# Onsager's bound, improved by the squares of the random-phase approximation: 6 electrons in 5 orbitals of azetidine with its N–H9 bond stretched to 1.35 Å

Azetidine (C₃H₇N, SMILES C1CNC1, with its heavy atoms numbered from the left), with its N–H9 bond stretched from 1.01 to 1.35 Å. Bond lengths in Å: C2–N 1.47. We keep 6 electrons in 5 localized RHF/cc-pVDZ orbitals, and freeze the other 26. Filled in the mean field: 1 = σ(N–H9), 2 = σ(C2–N), 3 = sp(N). Empty: 4 = σ*(C2–N), 5 = σ*(N–H9).

H = Σ h_pq E_pq + ½ Σ (pq|rs) (E_pq E_rs − δ_qr E_ps), where E_pq = a†_p↑ a_q↑ + a†_p↓ a_q↓. It is defined by these rounded integrals, in millihartree, with h_pq = h_qp and (pq|rs) = (qp|rs) = (rs|pq). Any others are zero.
h11 = −2979, h22 = −3398, h33 = −3166, h44 = −2310, h55 = −2453, h12 = −144, h13 = −146, h14 = 19, h15 = −573, h23 = −173, h24 = 501, h25 = −11, h34 = 30, h35 = −30, h45 = −21
(11|11) = 622, (11|22) = 436, (11|33) = 476, (11|44) = 408, (11|55) = 592, (22|22) = 753, (22|33) = 517, (22|44) = 664, (22|55) = 436, (33|33) = 742, (33|44) = 493, (33|55) = 487, (44|44) = 650, (44|55) = 411, (55|55) = 611
(12|12) = 23, (13|13) = 31, (14|14) = 18, (15|15) = 175, (23|23) = 34, (24|24) = 167, (25|25) = 22, (34|34) = 31, (35|35) = 34, (45|45) = 20
(11|12) = 32, (11|13) = 31, (11|14) = 1, (11|15) = 39, (11|23) = −4, (11|24) = −103, (11|25) = 27, (11|34) = 16, (11|35) = 32, (11|45) = −2, (22|12) = 12, (22|13) = −13, (22|14) = −30, (22|15) = 135, (22|23) = 18, (22|24) = −56, (22|25) = −7, (22|34) = −36, (22|35) = −19, (22|45) = 4, (33|13) = 24, (33|14) = 16, (33|15) = 156, (33|23) = 37, (33|24) = −139, (33|25) = −15, (33|34) = −1, (33|35) = 6, (33|45) = 35, (44|12) = 3, (44|13) = −4, (44|14) = −24, (44|15) = 127, (44|23) = 10, (44|24) = −17, (44|25) = −10, (44|34) = −28, (44|35) = −11, (44|45) = 9, (55|12) = 21, (55|13) = 23, (55|14) = 5, (55|15) = 25, (55|23) = 4, (55|24) = −112, (55|25) = 20, (55|34) = 10, (55|35) = 26, (55|45) = 5
(12|13) = 3, (12|14) = −14, (12|15) = 12, (12|23) = −6, (12|24) = −18, (12|25) = 20, (12|34) = 2, (12|35) = 7, (12|45) = −16, (13|14) = 4, (13|15) = 9, (13|23) = −1, (13|24) = −4, (13|25) = 6, (13|34) = 9, (13|35) = 29, (14|15) = −5, (14|23) = 1, (14|24) = −9, (14|25) = −13, (14|34) = 6, (14|35) = 1, (14|45) = 16, (15|23) = 6, (15|24) = −59, (15|25) = −3, (15|34) = 2, (15|45) = 11, (23|24) = −15, (23|25) = −7, (23|34) = −24, (23|35) = −6, (23|45) = 4, (24|25) = −6, (24|34) = −7, (24|45) = −10, (25|34) = 4, (25|35) = 10, (25|45) = −18, (34|35) = 11, (34|45) = 2, (35|45) = −4

Proved bounds are rounded outwards, the gaps between them come from the printed numbers, and a number after “at most” is rounded up. Means, estimates and other approximate numbers below are rounded one at a time, so a list of them can miss its exact total in the last digit, and one that shows as zero may just be small. The bounds and gains that are used to compare choices come from unrounded coefficients, so a proof with rounded ones can differ from them. Choices that are combined are tuned again together, so their gains do not simply add.

The aim is to bound the lowest energy E of 6 electrons from below, by writing H as nonnegative operators plus a one-electron operator. Write E12 for E_pq with p = 1 and q = 2, n1 = E11, T12 = E12 + E21 and |A|² = A†A.

## The repulsion as a sum of squares

Measure the densities from their mean-field values: δn1 = n1 − 2, δn2 = n2 − 2, δn3 = n3 − 2, δn4 = n4 and δn5 = n5. Let X_pq be δn_p for p = q and T_pq for p < q, and W = ½ Σ (pq|rs) X_pq X_rs, summed over p ≤ q and r ≤ s. Then H − W = Σ h_pq E_pq + J − S. Here J is the mean field's Hartree potential less its Hartree energy, and S = ½ Σ (pr|rq) E_pq is the self-interaction:
J = −9950 + 3068 n1 + 3412 n2 + 3470 n3 + 3130 n4 + 3030 n5 + 88 T12 + 84 T13 − 26 T14 + 660 T15 + 102 T23 − 596 T24 + 10 T25 − 42 T34 + 38 T35 + 74 T45
S = 434.5 n1 + 499.5 n2 + 436 n3 + 443 n4 + 431 n5 + 15.5 T12 + 27.5 T13 − 10.5 T14 + 64.5 T15 + 30.5 T23 − 64.5 T24 + 4.5 T25 − 22 T34 + 18 T35 + 7 T45

Completing the square in each X in turn (a Cholesky factorization) writes W as a sum of squares of Hermitian operators, whose weights are all positive: δn1 311, δn2 224, δn3 151, δn4 30, δn5 22, T12 8.9, T13 12, T14 2.1, T15 43, T23 12, T24 29, T25 1.0, T34 2.8, T35 2.1, T45 0.51. Dropping W, as Onsager did, leaves
H ≥ −9950 − 345.5 n1 − 485.5 n2 − 132 n3 + 377 n4 + 146 n5 − 71.5 T12 − 89.5 T13 + 3.5 T14 + 22.5 T15 − 101.5 T23 − 30.5 T24 − 5.5 T25 + 10 T34 − 10 T35 + 46 T45
A one-electron operator is least when the lowest eigenvectors of its matrix are filled with two electrons each. Its eigenvalues, rounded down, are −555.7, −323.6, −87.2, 139.1 and 387.2, so E ≥ −9950 − 2·555.7 − 2·323.6 − 2·87.2 = −11883. Here and below, weights and slacks are shown rounded, but the weights' signs and the bounds on the eigenvalues were checked in exact arithmetic.

## A trial state

H is small enough to diagonalize numerically, so we use the ground state and its energy to choose a short trial state, allowing up to seven configurations and 26 determinants in all. For an upper bound, mix these configurations, where |↑2↓02⟩ means a†_1↑ a†_2↑ a†_2↓ a†_3↓ a†_5↑ a†_5↓ acting on the vacuum, and so on:
φ1 = |22200⟩
φ2 = |02202⟩
φ3 = |20220⟩
φ4 = |↑↑2↓↓⟩ − 2|↑↓2↑↓⟩ + |↑↓2↓↑⟩ + |↓↑2↑↓⟩ − 2|↓↑2↓↑⟩ + |↓↓2↑↑⟩
φ5 = |22002⟩
φ6 = |00222⟩
φ7 = |↑2↓02⟩ − |↓2↑02⟩
The determinant |22200⟩ has the energy −2·2979 − 2·3398 − 2·3166 + 622 + 753 + 742 + 4·436 + 4·476 + 4·517 − 2·23 − 2·31 − 2·34 = −11429. By the Slater–Condon rules, the lower triangle of ⟨φi|H + 11429|φj⟩ is
φ1: 0
φ2: 175, 1081
φ3: 167, 0, 1881
φ4: −354, −258, −258, 19374
φ5: 34, 31, 0, 0, 1171
φ6: 0, 167, 175, −354, 0, 2968
φ7: 0, −192, 0, 24, −178, 0, 1902
Take ψ = 200 φ1 − 31 φ2 − 17 φ3 + 3 φ4 − 5 φ5 + 3 φ6 − 4 φ7. Then ⟨ψ|H + 11429|ψ⟩ = −1981847 and ⟨ψ|ψ⟩ = 41424, so E ≤ −11429 − 1981847/41424 ≤ −11476.8.

## Where the slack is

Dropping W treats every X as if it could stay at zero. But in |22200⟩ a transition density T_ia, from an orbital i to an emptier orbital a, has ⟨T_ia²⟩ = n_i − n_a, so the loss should be near ½ Σ (n_i − n_a)(ia|ia) = 18 + 175 + 167 + 22 + 31 + 34 = 447. The bounds are in fact about 406.2 apart, of which ⟨W⟩ in ψ is 360.5, and 45.6 is the one-electron operator's mean in ψ above its minimum. Rounding accounts for the remaining 0.1.

## Squares that nearly vanish on the ground state

The de-excitation E_ia gives zero on the mean-field state, so a square built around it wastes little. With a little T_ia added, w E_ia + c T_ia = (w + c) E_ia + c E_ai has the form of an annihilation operator of the random-phase approximation. For any C = Σ c_pq X_pq and w > 0,
|w E_ia + C|²/w = w E_ai E_ia + ½ (T_ia C + C T_ia) + C²/w + ½ [E_ai − E_ia, C].
The two middle terms come out of W. The commutator is a one-electron operator, by [E_pq, E_rs] = δ_qr E_ps − δ_ps E_rq. The first term has to be paid for by the gap between the two orbitals' levels, which are the coefficients of n_i and n_a in the bound on H above. The operator E_ai E_ia is at most 2, and vanishes if a is empty or i is full, so for any split w = u + v with u, v ≥ 0,
2u (2 − n_i) + 2v n_a − w E_ai E_ia ≥ 0.
Subtracting this from H raises level i by 2u and lowers level a by 2v. For an estimate take C = c T_ia alone. It uses up the term ½ K T_ia² of W, where K = (ia|ia), when c + c²/w = K/2, and its commutator c (n_a − n_i) then gains c for each electron that i has more than a. The levels meet when 2w + 2c reaches their gap Δ, which gives c = KΔ/(2K + 2Δ).

| excitation i → a | K | Δ | c | w | estimated gain |
| --- | --- | --- | --- | --- | --- |
| 1 → 4 | 18 | 722.5 | 9 | 352 | 18 |
| 1 → 5 | 175 | 491.5 | 64.5 | 181 | 129 |
| 2 → 4 | 167 | 862.5 | 70 | 361 | 140 |
| 2 → 5 | 22 | 631.5 | 10.6 | 305 | 21 |
| 3 → 4 | 31 | 509 | 14.6 | 240 | 29 |
| 3 → 5 | 34 | 278 | 15 | 124 | 30 |

Excitations that share an orbital have to share its distance from the Fermi level, so begin with the best set that share none, leaving out any that gains under a tenth as much as the largest. That is 1 → 5 and 2 → 4, for an estimated gain of 269. Once T_ia² is used up, W can stay positive only if its other terms with T_ia go too. So each further X_pq enters C with about (ia|pq)/(1 + 2c/w), less whatever any other squares already take of that coupling. Since all the levels have to fit around one Fermi level, we take w and its split into u and v from a numerical optimization of every coefficient, and then tune them to suit this rule for C.

For 1 → 5 take u = 120 and v = 0:
480 − 240 n1 − 120 E51E15 ≥ 0
|120 E15 + C15|²/120 ≥ 0, with C15 = 57.4 T15 + 14 δn1 + 66 δn2 + 72 δn3 + 64 δn4 + 6 δn5 + 5 T12 + 4 T13 − 3 T14 + 2 T23 − 11.3 T24 − 2 T25 + T34 + 5 T45
½ [E51 − E15, C15] = −57.4 n1 + 57.4 n5 + T12 − 2.5 T14 + 4 T15 + 2.5 T25 + 2 T35 − 1.5 T45

For 2 → 4 take u = 200 and v = 62:
800 − 400 n2 + 124 n4 − 262 E42E24 ≥ 0
|262 E24 + C24|²/262 ≥ 0, with C24 = 65.6 T24 − 67 δn1 − 29 δn2 − 84 δn3 − 3 δn4 − 74 δn5 − 11 T12 − 2 T13 − 6 T14 − 24.6 T15 − 10 T23 − 4 T25 − 5 T34 − 6 T45
½ [E42 − E24, C24] = −65.6 n2 + 65.6 n4 + 3 T12 − 5.5 T14 + 2.5 T23 − 13 T24 + 3 T25 − 5 T34 − 2 T45

Subtract all these nonnegative operators from H. An exact Cholesky factorization confirms that what remains of W is still a sum of squares. Its terms in the T_ia² are roughly
8.8 T14² + 0.33 T15² + 0.41 T24² + 11 T25² + 15 T34² + 17 T35²
Dropping it leaves
H ≥ −11230 − 48.1 n1 − 19.9 n2 − 132 n3 + 187.4 n4 + 88.6 n5 − 75.5 T12 − 89.5 T13 + 11.5 T14 + 18.5 T15 − 104 T23 − 17.5 T24 − 11 T25 + 15 T34 − 12 T35 + 49.5 T45
Its eigenvalues, rounded down, are −258.4, 1.6, 45.5, 74.2 and 212.7, so E ≥ −11230 − 2·258.4 + 2·1.6 + 2·45.5 = −11652.6.

The lower bound is at most 175.8 below the upper bound. Evaluating each nonnegative part in ψ shows where that slack lies.

| part | slack |
| --- | --- |
| the bound on E51E15 | 5.9 |
| the square for 1 → 5 | 15.0 |
| the bound on E42E24 | 4.1 |
| the square for 2 → 4 | 11.4 |
| what remains of W | 107.2 |
| the one-electron part | 32.2 |

## What to add next

- A square for another excitation takes its exchange integral out of W, but competes for the same gaps.
- The bound on E_ai E_ia is loose when both electrons have moved from i to a. Squares of pair operators can put that slack to use. A plain square leaves a loss of K − 2c = K²/(K + Δ), which is roughly twice the pair's true correlation energy, so they should win back about half of that.
- Any sum q of the δn is an integer, so q(q + 1) ≥ 0 and q(q − 1) ≥ 0. Subtracting a multiple of the first spends some of W to lower those orbitals' levels, and of the second to raise them, which can leave more room for u and v.
- A leftover term in T_ia lets the one-electron part mix i and a without paying any repulsion. Centring the squares on another density adds that density's potential, which can cancel the term.

With every coefficient optimized numerically, the inequalities used so far would give about −11649.1. The table has a selection of candidates. The last column is how much each candidate would add to that, optimized in the same way (computed, not proved).

| candidate | evidence | gain |
| --- | --- | --- |
| a square for 1 → 4 | what remains of W's T14² term is 17 in ψ, and level 4 is now 236 above level 1 | 8.6 |
| a square for 2 → 5 | what remains of W's T25² term is 21 in ψ, and level 5 is now 109 above level 2 | 18.2 |
| a square for 3 → 4 | what remains of W's T34² term is 31 in ψ, and level 4 is now 319 above level 3 | 28.5 |
| a square for 3 → 5 | what remains of W's T35² term is 32 in ψ, and level 5 is now 221 above level 3 | 33.4 |
| pair squares for 1 → 5 | ½ K²/(K + Δ) ≈ 23.0 | 16.5 |
| pair squares for 2 → 4 | ½ K²/(K + Δ) ≈ 13.5 | 12.8 |
| an upward shift of levels 1 and 5 | now at −48 and 89 | 2.2 |
| a downward shift of levels 2 and 4 | now at −20 and 187 | 0.0 |
| new centres | T15 has the coefficient 19, and level 5 is now 137 above level 1 | 22.7 |

Go through the best candidates in order of gain, keeping each that still adds enough to those already kept, up to three now and two more in a second and last round. What counts as enough is set afresh in each round, from its best gain and the distance to the upper bound. Take a square for 3 → 5, a square for 3 → 4 and new centres, for a bound of about −11581.1.

After that the others would add: a square for 1 → 4, 10.4; a square for 2 → 5, 11.2; pair squares for 1 → 5, 15.2; pair squares for 2 → 4, 12.8; an upward shift of levels 1 and 5, 2.9; a downward shift of levels 2 and 4, 0.0.

Take pair squares for 1 → 5 and pair squares for 2 → 4 as well, for a bound of about −11553.2.

## The improved proof

Start again from Onsager's form of H, with new weights and with operators D in place of the C. The weights are found as before, and the D follow the same rule as the C. With that rule and the rounding, the proof can fall short of the optimized bound.

With the pair operator P_p = a_p↓ a_p↑, the bound on E_ai E_ia still holds after subtracting 2u |P_i†|² + 2v |P_a|². Put in their place 2u |P_i† + t P_a†|² + 2v |P_a + t P_i|², which nearly vanish if −t is near the amplitude for moving the pair from i to a. Since 2 (P_a†P_i + P_i†P_a) = T_ia² − 2 E_ai E_ia + n_a − n_i, 2|P_i|² ≤ n_i and 2|P_a†|² ≤ 2 − n_a, that gives
2u (2 − n_i) + 2v n_a + ½ s (T_ia² + n_a − n_i) + u t² (2 − n_a) + v t² n_i − w E_ai E_ia ≥ 0,
where s = 2 (u + v) t and w = u + v + s. We round u t² and v t² up.

For 1 → 5 take u = 131, v = 0 and s = 52, so that t ≈ 0.20:
534.4 − 288 n1 + 20.8 n5 + 26 T15² − 183 E51E15 ≥ 0
|183 E15 + D15|²/183 ≥ 0, with D15 = 47 T15 + 16.6 δn1 + 85.5 δn2 + 91.9 δn3 + 83.7 δn4 + 6.4 δn5 + 6.4 T12 + 5.7 T13 − 4.2 T14 + 2.7 T23 − 16.8 T24 − 2.6 T25 + 0.6 T34 + 6.5 T45
½ [E51 − E15, D15] = −47 n1 + 47 n5 + 1.3 T12 − 3.25 T14 + 5.1 T15 + 3.2 T25 + 2.85 T35 − 2.1 T45

For 2 → 4 take u = 194, v = 24 and s = 59, so that t ≈ 0.14:
783.2 − 417 n2 + 73.9 n4 + 29.5 T24² − 277 E42E24 ≥ 0
|277 E24 + D24|²/277 ≥ 0, with D24 = 45 T24 − 75.2 δn1 − 31 δn2 − 92.2 δn3 − 1.7 δn4 − 83.5 δn5 − 12.7 T12 − 2.1 T13 − 7.3 T14 − 25.4 T15 − 11.3 T23 − 4.8 T25 − 4.3 T34 + 0.1 T35 − 6.6 T45
½ [E42 − E24, D24] = −45 n2 + 45 n4 + 3.65 T12 − 6.35 T14 + 2.15 T23 − 14.65 T24 + 3.3 T25 − 5.65 T34 − 2.4 T45

For 3 → 5 take u = 33 and v = 0:
132 − 66 n3 − 33 E53E35 ≥ 0
|33 E35 + D35|²/33 ≥ 0, with D35 = 12.1 T35 + 17.8 δn1 − 8.6 δn2 + 3.8 δn3 − 4.5 δn4 + 14.7 δn5 + 4 T12 + 16.3 T13 + 0.2 T14 − 1.9 T23 + 5.6 T25 + 2.7 T34 − 2.4 T45
½ [E53 − E35, D35] = −12.1 n3 + 12.1 n5 + 8.15 T15 − 2.8 T23 − 0.95 T25 + 1.2 T34 − 5.45 T35 + 1.35 T45

For 3 → 4 take u = 0 and v = 54:
108 n4 − 54 E43E34 ≥ 0
|54 E34 + D34|²/54 ≥ 0, with D34 = 12.3 T34 + 7.3 δn1 − 24.8 δn2 − 3.5 δn3 − 19.1 δn4 + 3.4 δn5 + 0.6 T12 + 4.3 T13 + 4 T14 + 0.2 T15 − 16.5 T23 − 0.8 T24 + 2 T25 + 4.4 T35 + 1.5 T45
½ [E43 − E34, D34] = −12.3 n3 + 12.3 n4 − 2 T13 + 2.15 T14 + 0.4 T23 − 8.25 T24 + 7.8 T34 − 0.75 T35 + 2.2 T45

To recentre, replace each X by X − x in the D and in what remains of W, and each E_ia in its square by E_ia − x_ia/2. These squares stay nonnegative, and the commutators don't change. The x are tuned numerically along with the weights, and x_ia tends to have the opposite sign to the leftover coefficient of T_ia:
−0.08 for δn1, −0.04 for δn2, −0.08 for δn3, 0.04 for δn4, 0.14 for δn5, −0.02 for T12, 0.12 for T13, −0.14 for T14, 0.02 for T15, 0.08 for T23, 0.02 for T24, 0.16 for T25, −0.02 for T34, −0.14 for T45
The old squares minus the new ones is linear in the X, and joins the one-electron part. It is Σ (pq|rs) x_pq (X_rs − ½ x_rs) + ½ Σ (w − 2s) x_ia (T_ia − ½ x_ia). That comes to
93.2438 − 0.46 n1 − 14.3 n2 − 33.56 n3 − 11.58 n4 + 0.74 n5 + 6.68 T12 + 3.08 T13 − 6.82 T14 − 9.35 T15 − 1.2 T23 + 9.51 T24 + 9.08 T25 − 2.1 T34 + 5.58 T35 − 9.04 T45

Subtract all these nonnegative operators from H. An exact Cholesky factorization confirms that what remains of W is still a sum of squares. Its terms in the T_ia² are roughly
8.4 T14² + 0.099 T15² + 0.14 T24² + 9.9 T25² + 0.11 T34² + 0.10 T35²
Dropping it leaves
H ≥ −11306.3562 − 10.96 n1 − 37.8 n2 − 75.16 n3 + 126.22 n4 + 66.84 n5 − 69.77 T12 − 84.42 T13 + 4.13 T14 − 0.1 T15 − 102.45 T23 + 1.91 T24 − 1.97 T25 + 4.55 T34 − 1.07 T35 + 37.91 T45
Its eigenvalues, rounded down, are −218.6, 46.5, 47.8, 48.4 and 144.7, so E ≥ −11306.3562 − 2·218.6 + 2·46.5 + 2·47.8 = −11554.9562.

The lower bound is at most 78.2 below the upper bound. Evaluating each nonnegative part in ψ shows where that slack lies.

| part | slack |
| --- | --- |
| the bound on E51E15 | 0.8 |
| the square for 1 → 5 | 2.5 |
| the bound on E42E24 | 1.6 |
| the square for 2 → 4 | 3.4 |
| the bound on E53E35 | 0.1 |
| the square for 3 → 5 | 10.4 |
| the bound on E43E34 | 1.8 |
| the square for 3 → 4 | 7.2 |
| what remains of W | 43.7 |
| the one-electron part | 6.6 |
| rounding of the total and of the rows above | 0.1 |

## Result

So, rounding outwards, −11555.0 ≤ E ≤ −11476.8 is proved for this Hamiltonian. The window is 78.2 millihartree wide, against the 47.8 by which the upper bound lies below the mean-field determinant. Diagonalizing in floating point gives E ≈ −11479.2, which isn't part of the proof.